Raising a lower bound with batches of operators: 8 electrons in 6 orbitals of the cyanate ion with its N–C bond stretched to 1.35 Å

The cyanate ion (CNO⁻, SMILES N#C[O-]), with its N–C bond stretched from 1.17 to 1.35 Å. It lies along z. Bond lengths in Å: C–O 1.21. We keep 8 electrons in 6 localized RHF/cc-pVDZ orbitals, and freeze the other 14. Filled in the mean field: 1 = px(O), 2 = σ(N–C), 3 = πx(N–C), 4 = πy(N–C). Empty: 5 = πx*(N–C–O), 6 = σ*(N–C).

Let a_p and b_p remove an up and a down electron from orbital p, and E_pq = a_p†a_q + b_p†b_q. Then H = Σ h_pq E_pq + ½ Σ (pq|rs) (E_pq E_rs − δ_qr E_ps) is defined by these rounded integrals, with h_pq = h_qp and (pq|rs) = (qp|rs) = (rs|pq). Any others are set to zero. That can drop small repulsion integrals, apart from their mean field, which we add to h. With that and the rounding, this H is only a model of the active space. Energies are in millihartree.
h11 = −2619, h22 = −4109, h33 = −3127, h44 = −3128, h55 = −2820, h66 = −2959, h13 = −84, h15 = 222, h26 = −130, h35 = −58
(11|11) = 681, (11|22) = 303, (11|33) = 265, (11|44) = 259, (11|55) = 409, (11|66) = 296, (22|22) = 761, (22|33) = 542, (22|44) = 542, (22|55) = 516, (22|66) = 707, (33|33) = 516, (33|44) = 473, (33|55) = 454, (33|66) = 551, (44|44) = 516, (44|55) = 425, (44|66) = 551, (55|55) = 510, (55|66) = 521, (66|66) = 726
(12|12) = 3, (13|13) = 12, (15|15) = 82, (16|16) = 3, (23|23) = 65, (24|24) = 65, (25|25) = 31, (26|26) = 163, (34|34) = 22, (35|35) = 124, (36|36) = 32, (45|45) = 12, (46|46) = 32, (56|56) = 41
(11|13) = 8, (11|15) = 125, (11|26) = −50, (11|35) = −78, (22|13) = 7, (22|15) = −75, (22|26) = 15, (22|35) = 4, (33|13) = −10, (33|15) = −65, (33|26) = 57, (33|35) = 68, (44|13) = −8, (44|15) = −56, (44|26) = 57, (44|35) = 58, (55|13) = 14, (55|15) = −35, (55|26) = −27, (55|35) = −28, (66|13) = −2, (66|15) = −76, (66|26) = 62, (66|35) = 44
(12|23) = 4, (12|25) = −8, (12|36) = −7, (12|56) = 5, (13|15) = −11, (13|26) = −30, (13|35) = −34, (14|45) = −3, (15|26) = 3, (15|35) = −5, (16|23) = −11, (16|25) = 5, (16|56) = −10, (23|25) = −15, (23|36) = 7, (23|56) = 46, (24|46) = 7, (25|36) = 26, (25|56) = −18, (26|35) = 110, (34|45) = 5

E₀ is the lowest energy of this finite-basis H for 8 electrons with total spin 0. ⟨H⟩ is linear in the moments γ_pq = ⟨E_pq⟩ and Γ(pq|rs) = ⟨E_pq E_rs⟩ − δ_qr γ_ps, the spin-free one- and two-electron reduced density matrices (RDMs). As H is real, we can take the state to be real, with γ_pq = γ_qp and Γ(pq|rs) = Γ(rs|pq) = Γ(qp|sr). Minimizing ⟨H⟩ over all values of the moments that meet a chosen set of necessary conditions is a semidefinite program, and gives a lower bound (the variational 2-RDM method, or bootstrap).

Our operators are the excitations E_pq, the triplet excitations M_pq = √6 b_p†a_q, the singlet pairs S_pq = b_q a_p + b_p a_q, the triplet pairs T_pq = √6 a_q a_p, the hole pairs S† and T†, and c_p = √2 a_p and c†. The square roots only clear fractions. Averaging a state over all directions of its spin leaves γ and Γ unchanged, so we always do so, for trial states too. Then γ and Γ determine the averages of our operators' products.

The N-representability conditions that we impose are:
- Sum rules, two for the number of electrons and one for the total spin: Σ γ_pp = 8, Σ_r Γ(pq|rr) = 7γ_pq and Σ_r Γ(pr|rq) = −2γ_pq.
- Box bounds: 0 ≤ γ_pp ≤ 2, 0 ≤ Γ(pp|qq) ≤ 4, and any other γ is within ±1 and Γ within ±2.
- ⟨A†A⟩ ≥ 0 for each single operator A above.
- The square O†O has ⟨O†O⟩ ≥ 0 for every real combination O of the operators in a chosen basis, so that their moment matrix ⟨A†B⟩ is positive semidefinite. It has a block for each type of operator, and the constant 1 counts as type E. Complete blocks give the P (S, T), Q (S†, T†) and G (E, M) conditions.

This H is small enough to diagonalize, so we do that first. To make a trial state, we take the main kets of the exact lowest state, and optimize and round their amplitudes. This trial state, which we don't normalize, gives an upper bound. In its kets, pq creates the singlet pair a_p†b_q† + a_q†b_p†, and pp creates a_p†b_p†.
ψ = 200|11 22 33 44⟩ − 28|11 22 44 55⟩ − 12|11 33 44 66⟩ − 11|22 33 44 55⟩ − 8|11 22 35 44⟩ − 7|11 26 35 44⟩ + 5|11 23 44 56⟩ − 4|11 22 33 66⟩ − 4|11 22 44 66⟩ − 4|13 22 44 55⟩ − 3|11 33 44 55⟩ + 3|11 44 55 66⟩ + 2|11 26 33 44⟩ − 2|11 26 44 55⟩ − |13 26 44 55⟩
Its energy is U ≈ −14343.362, and its correlation energy, counted from its first ket, is 53. The orbitals hold 1.99, 1.98, 1.95, 2.00, 0.06 and 0.02 electrons. By the gap we mean U minus the lower bound, and by a gain or loss a rise or fall of the lower bound. We also solve with complete blocks beforehand, and use that bound and E₀ to judge our progress and decide when to stop.

We start from the 110 operators that come nearest to annihilating ψ, and add 5 by a quick search that, after each solve, takes the candidate with the highest estimated gain per operator. That gives this basis:
Block E: all but the constant, E11, E22, E33, E44, E51, E52, E54, E61, E62, E63 and E64
Block M: all but M51, M52, M53, M54, M61, M63 and M64
Block S: all but S11, S12, S13, S14, S22, S24, S33, S34 and S44
Block S†: all but S56†
Block T: all but T12, T13, T14, T23, T24 and T34
Block T†: all but T56†
Block c: c5, c6
Block c†: all but c5† and c6†
The bound is then −14380.5.

For a large molecule, one solve for each operator is too slow, so here we add batches of up to 5. A candidate is an operator or small group that would give its block a negative eigenvalue at the minimizer, and its square is that of the lowest eigenvector. In each round we shortlist up to 80 candidates, by cheap estimates that use ψ. Choices are made before rounding, and ties or very near ties are broken arbitrarily. Gains, losses and computed bounds follow from the rounded gaps, so a very small gain or loss shows as zero. Moments, matrix entries, weights and other diagnostics are each rounded from unrounded values, so they can disagree in the last digits, or show as zero when small. Numbers are computed in floating point unless they are called proved. Proved bounds are rounded outwards, and the windows between them come from the printed numbers, as do percentages. By the minimizer we mean the optimal moments, taken near their analytic centre if they aren't unique.

If a square averages to −v at the minimizer, forcing it up to zero should raise the bound by about kv²/2, where k is its stiffness. A new operator often gains more than that, since it allows other squares too. One extra solve gives the stiffness of every square: 1/k = gᵀ(∇²Φ)⁻¹g, where g is the gradient of that average with respect to the independent moments, and Φ = −μ Σ log det is the interior-point solver's barrier, summed over the blocks and scalar inequalities, at the central path's point with μ = gap/200.

Candidates can overlap, if they push the minimizer the same way. With C_ij = g_iᵀ(∇²Φ)⁻¹g_j, the overlap of two is C_ij/√(C_ii C_jj), and a batch's joint estimate is the maximum of w·v − wᵀCw/2 over weights w ≥ 0. We fill batches in several ways: by violation per operator, by estimate per operator, by whatever adds most to the joint estimate per operator, and by estimate within each of the two most promising blocks, if that gives a full batch that is new. To offset the factors √6, we divide the violations in blocks M, T and T† by 3 before comparing them. We then solve again for each batch and keep the best. The gains of single candidates and pairs are shown only for comparison, and the pairs are mostly those with the lowest and highest overlaps.

The dual solution is a certificate: it writes ⟨H⟩ as the bound plus nonnegative terms, such as weighted squares. A term's slack is its value in ψ, so the slacks add up to the gap and show where the bound, or ψ, falls short. In a tight certificate, an operator's square can therefore have a large weight only if the operator nearly annihilates ψ. A certificate's split into squares isn't unique, so squares that we quote in different places can come from different splits.

Round 1. The gap is 37.1.
Slack in each block or other part of the certificate, leaving out any that rounds to zero: box bounds 2.0, E 12.9, M 10.7, S 4.5, S† 6.2, T† 0.8.
Terms with most slack, taking at most one from each block: the square of E26 + 0.34 E35 + 0.2 E53 + 0.1 E66 + … with weight 431 has 10; the square of M26 − 0.64 M33 − 0.53 M11 + 0.24 M35 + … with weight 80 has 7; the square of S22† + 0.37 S44† + 0.35 S33† − 0.29 S35† + … with weight 107 has 5.
The candidates in any of the batches:
add | lowest eigenvector of the enlarged matrix | eigenvalue −v | eigenvector's square in ψ | k | kv²/2 | gain
E51 | 0.8 E26 + 0.5 E51 + 0.08 E53 + 0.06 E15 + … | −1.2 | 0.54 | 6.8 | 4.9 | 2.0
E52 | 0.9 E16 − 0.4 E52 − 0.1 E36 + 0.05 E32 + … | −0.43 | 0.30 | 34 | 3.1 | 3.0
E62 | 0.8 E15 + 0.5 E62 + 0.1 E35 + 0.1 E26 + … | −1.3 | 0.53 | 6.9 | 5.8 | 24.0
E64 | E46 − 0.3 E42 + 0.06 E24 + 0.03 E64 | −0.0019 | 0.00051 | 5700 | <0.1 | 0.1
M51 | 0.7 M15 + 0.6 M26 + 0.2 M11 − 0.05 M51 + … | −0.0020 | 0.029 | 1400 | <0.1 | 0.0
M52 | 0.9 M16 − 0.4 M52 + 0.2 M36 + 0.04 M32 + … | −1.3 | 0.87 | 4.6 | 3.9 | 6.1
M53 | 0.7 M26 + 0.7 M35 − 0.2 M53 − 0.2 M62 + … | −0.11 | 0.076 | 840 | 5.1 | 6.6
M61 | 0.9 M25 − 0.4 M61 + … | −1.3 | 0.92 | 4.5 | 3.8 | 1.8
M63 | M25 − 0.1 M63 + 0.1 M36 − 0.06 M65 + … | −0.074 | 0.027 | 960 | 2.6 | 3.9
M64 | M46 − 0.3 M42 − 0.06 M24 − 0.03 M64 | −0.0058 | 0.0015 | 1200 | <0.1 | 0.1
S11 | 0.7 S55 − 0.6 S35 + 0.3 S66 + 0.05 S11 + … | −0.0082 | 0.038 | 840 | <0.1 | 0.3
S12 | 0.9 S56 + 0.4 S12 + 0.2 S23 + … | −0.41 | 0.31 | 36 | 3.0 | 1.9
S22 | S66 + 0.1 S22 + 0.06 S55 − 0.03 S35 + … | −0.080 | 0.034 | 1200 | 3.8 | 7.4
S33 | S55 + 0.2 S66 + 0.1 S33 + 0.07 S15 + … | −0.055 | 0.017 | 560 | 0.8 | 2.5
S44 | 0.7 S66 − 0.4 S35 + 0.4 S55 + 0.03 S44 + … | −0.0040 | 0.031 | 850 | <0.1 | 0.0
S56† | 0.8 S12† + 0.4 S56† + 0.3 S23† − 0.04 S36† + … | −0.48 | 0.27 | 38 | 4.4 | 11.9
Some pairs of them:
one | other | overlap | gain from both
E51 | E62 | 1.00 | 24.0
E51 | S33 | −0.01 | 4.4
M52 | M61 | 1.00 | 6.1
M64 | S11 | −0.28 | 0.5
The batches:
filled by | candidates | sum of estimates | joint estimate | gain
most violated | E62; E51; S56†; M52; E52 | 22.1 | 5.7 | 30.1
highest estimates | E62; E51; M53; S56†; M52 | 24.1 | 11 | 30.2
best joint estimate | E62; M53; S22; M51; E64 | 14.7 | 14 | 28.4
block M only | M53; M52; M61; M63; M64 | 15.4 | 11 | 12.2
block S only | S22; S12; S33; S11; S44 | 7.6 | 7.7 | 11.6
We keep E51, E62, M52, M53 and S56†.

Round 2. The gap is 6.91.
Slack by part: E 1.8, M 3.1, S† 1.5, T† 0.5.
The candidates in any of the batches:
add | eigenvector | −v | in ψ | k | kv²/2 | gain
1 | E35 + 0.1 E53 − 0.1 E55 + 0.1 + … | −0.010 | 0.0035 | 11000 | 0.55 | 0.53
E11 | E35 + 0.1 E53 + 0.09 E62 + 0.06 E11 + … | −0.010 | 0.0036 | 11000 | 0.55 | 0.51
E22 | E35 + 0.1 E53 − 0.1 E55 + 0.06 E22 + … | −0.010 | 0.0037 | 11000 | 0.55 | 0.54
E33 | E35 + 0.2 E53 + 0.1 E62 + 0.06 E33 + … | −0.010 | 0.0037 | 11000 | 0.55 | 0.55
E44 | E35 + 0.1 E53 − 0.1 E55 + 0.06 E44 + … | −0.010 | 0.0037 | 11000 | 0.55 | 0.53
E52 | 0.8 E56 + 0.5 E32 − 0.2 E16 − 0.04 E52 + … | −0.0032 | 0.0029 | 38000 | 0.19 | 0.33
E64 | E46 − 0.2 E42 + 0.04 E24 + 0.04 E64 | −0.0027 | 0.00063 | 32000 | 0.12 | 0.19
S22, S33 | 0.8 S66 + 0.5 S55 + 0.3 S35 + 0.1 S33 + … | −0.043 | 0.011 | 1100 | 1.0 | 1.33
S33 | 0.8 S66 + 0.5 S55 + 0.4 S35 + 0.1 S33 + … | −0.027 | 0.024 | 1100 | 0.40 | 0.48
Some pairs of them:
one | other | overlap | gain from both
1 | E22 | 1.00 | 0.73
1 | E44 | 1.00 | 0.55
E22 | S22, S33 | −0.32 | 2.23
E33 | S33 | −0.30 | 1.34
The batches:
filled by | candidates | sum of estimates | joint estimate | gain
most violated | S33; E22; E33; E44; 1 | 2.60 | 1.3 | 2.19
highest estimates | E33; 1; E22; E44; E11 | 2.75 | 0.54 | 1.44
best joint estimate | E33; S22, S33; E52; E64 | 1.86 | 2.8 | 3.15
We keep E33, E52, E64, S22 and S33. The new certificate has E33 in the square of E35 + 0.27 E26 + 0.16 E53 + 0.04 E33 + …, with weight 117.

Round 3. The gap is 3.76.
Terms with most slack: the square of E26 + 0.51 E35 + 0.16 E53 + 0.11 E62 + … with weight 434 has 0.5; the square of S11† + 0.87 S44† + 0.16 S15† − 0.11 S13† + … with weight 119 has 0.40.
The candidates in any of the batches:
add | eigenvector | −v | in ψ | k | kv²/2 | gain
1 | 0.8 E26 + 0.3 E33 + 0.2 E55 − 0.5 + … | −0.0025 | 0.00069 | 110000 | 0.34 | 0.43
E11 | 0.9 E26 − 0.2 E11 + 0.2 E33 + 0.2 E13 + … | −0.0038 | 0.0016 | 42000 | 0.30 | 0.57
E22 | 0.6 E26 − 0.4 E22 + 0.4 E33 − 0.3 E66 + … | −0.0054 | 0.0028 | 19000 | 0.28 | 0.41
E44 | 0.8 E26 − 0.3 E44 + 0.3 E33 + 0.2 E55 + … | −0.0026 | 0.0014 | 24000 | 0.08 | 0.21
E63 | 0.8 E36 + 0.4 E23 + 0.4 E25 + 0.04 E63 + … | −0.0020 | 0.0016 | 53000 | 0.11 | 0.16
M51 | 0.7 M15 − 0.4 M55 + 0.3 M26 − 0.06 M51 + … | −0.0036 | 0.0067 | 4500 | 0.03 | 0.05
S11 | 0.7 S66 + 0.7 S55 − 0.1 S35 + 0.04 S11 + … | −0.0046 | 0.0033 | 9000 | 0.10 | 0.16
S44 | 0.9 S66 + 0.4 S55 + 0.07 S33 + 0.03 S44 + … | −0.0048 | 0.0036 | 24000 | 0.28 | 0.28
Some pairs of them:
one | other | overlap | gain from both
1 | E11 | 0.90 | 0.89
1 | E44 | 0.86 | 0.62
E11 | S44 | −0.18 | 0.93
E44 | S44 | −0.35 | 0.64
The batches:
filled by | candidates | sum of estimates | joint estimate | gain
most violated | E22; S44; S11; E11; E44 | 1.04 | 0.86 | 1.34
highest estimates | 1; E11; S44; E22; E63 | 1.31 | 1.1 | 1.48
best joint estimate | 1; S44; E63; M51; E11 | 1.06 | 1.0 | 1.53
block E only | 1; E11; E22; E63; E44 | 1.11 | 0.60 | 1.20
We keep the constant, E11, E63, M51 and S44. The sum E11 + E33 + E55 counts the electrons in px(O), πx(N–C) and πx*(N–C–O) together, and that number fluctuates much less than its parts: its variance is 0.0024 in ψ, against 0.012 for E11 alone. The new certificate has E11 in the square of E26 − 0.56 E11 − 0.51 E55 + 0.4 E35 − 0.37 E33 + 0.15 E53 + 1.86 + …, with weight 157, and its cross terms with E11 supply −95 of the coefficient −156 of Γ(11|35) in ⟨H⟩.

With 15 operators added, the bound is −14345.593 and the gap is 2.231. We stop here, because little is left to gain in this way.

To judge what completing one block would gain, we can add up kv²/2 over the negative eigenvectors that it would have at the last minimizer:
block | lowest eigenvalue | Σ kv²/2 | gain
E | −0.00066 | 0.018 | 0.055
M | −0.000060 | <0.001 | 0.000
S | −0.0048 | 0.078 | 0.110
T | 0.0068 | 0 | 0.000
T† | −0.0023 | 0.063 | 0.051
Completing every block, which gives all of P, Q and G, would leave a gap of 2.001. Adding the T1 and T2 conditions as well, ⟨O†O + OO†⟩ ≥ 0 for every cubic O, would leave 0.329.

Call an orbital full if it holds over 1.5 electrons in ψ, empty if under 0.5, and otherwise half-full. This is what the bound loses when a whole class of operators is taken out of the basis, leaving aside the constant and any linear operators:
block | takes electrons from | puts them into | operators | loss
E | full | full | 14 | 3.67
E | empty | full | 8 | 98.3
E | full | empty | 6 | 96.5
E | empty | empty | 4 | 3.16
M | full | full | 16 | 0.154
M | empty | full | 8 | 2.04
M | full | empty | 4 | 2.05
M | empty | empty | 4 | 0.010
S | empty, full | – | 8 | 0.027
S | full, full | – | 4 | 1.82
S | empty, empty | – | 3 | 1.82
S† | – | full, full | 10 | 16.58
S† | – | empty, full | 8 | 0.606
S† | – | empty, empty | 3 | 14.44
T | empty, full | – | 8 | 0.000
T | empty, empty | – | 1 | 0.000
T† | – | full, full | 6 | 0.145
T† | – | empty, full | 8 | 1.12

The sum-of-squares certificate for the conditions that we chose, rounded to rational numbers and verified in exact arithmetic, proves E₀ ≥ −14345.594. These are some of its main squares:
weight | operator | slack
559 | E26 + 0.27 E35 − 0.16 E11 + 0.31 + … | 0.36
155 | E56 + 0.67 E32 + 0.21 E12 − 0.17 E23 + … | 0.30
142 | E35 + 0.17 E15 + 0.16 E13 + 0.13 E53 + … | 0.27
117 | M11 + 0.77 M22 + 0.77 M33 + 0.69 M66 + … | 0.04
39 | M26 + 0.98 M35 + 0.59 M66 + 0.54 M55 + … | 0.11
34 | E11 + E55 + 0.96 E33 − 3.91 + … | 0.09
Since E26 puts an electron into the nearly full σ(N–C), it nearly annihilates ψ, and its square averages to only 0.026 there.
Since E56 takes an electron from the nearly empty σ*(N–C), it nearly annihilates ψ, and its square averages to only 0.022 there.
To see why E35 and E53 go together, note that E35|11 22 44 55⟩ = E53|11 22 33 44⟩. These kets have amplitudes −28 and 200 in ψ, so they cancel in E35 + 0.14 E53. Its square averages to 0.025 in ψ, against 0.063 for E35 alone.

With the trial state, we have proved −14345.594 ≤ E₀ ≤ −14343.362, a window of 2.232, or 4.2% of ψ's correlation energy. Our earlier diagonalization gave E₀ ≈ −14343.642, so the lower bound is off by 1.952 and the upper by 0.280.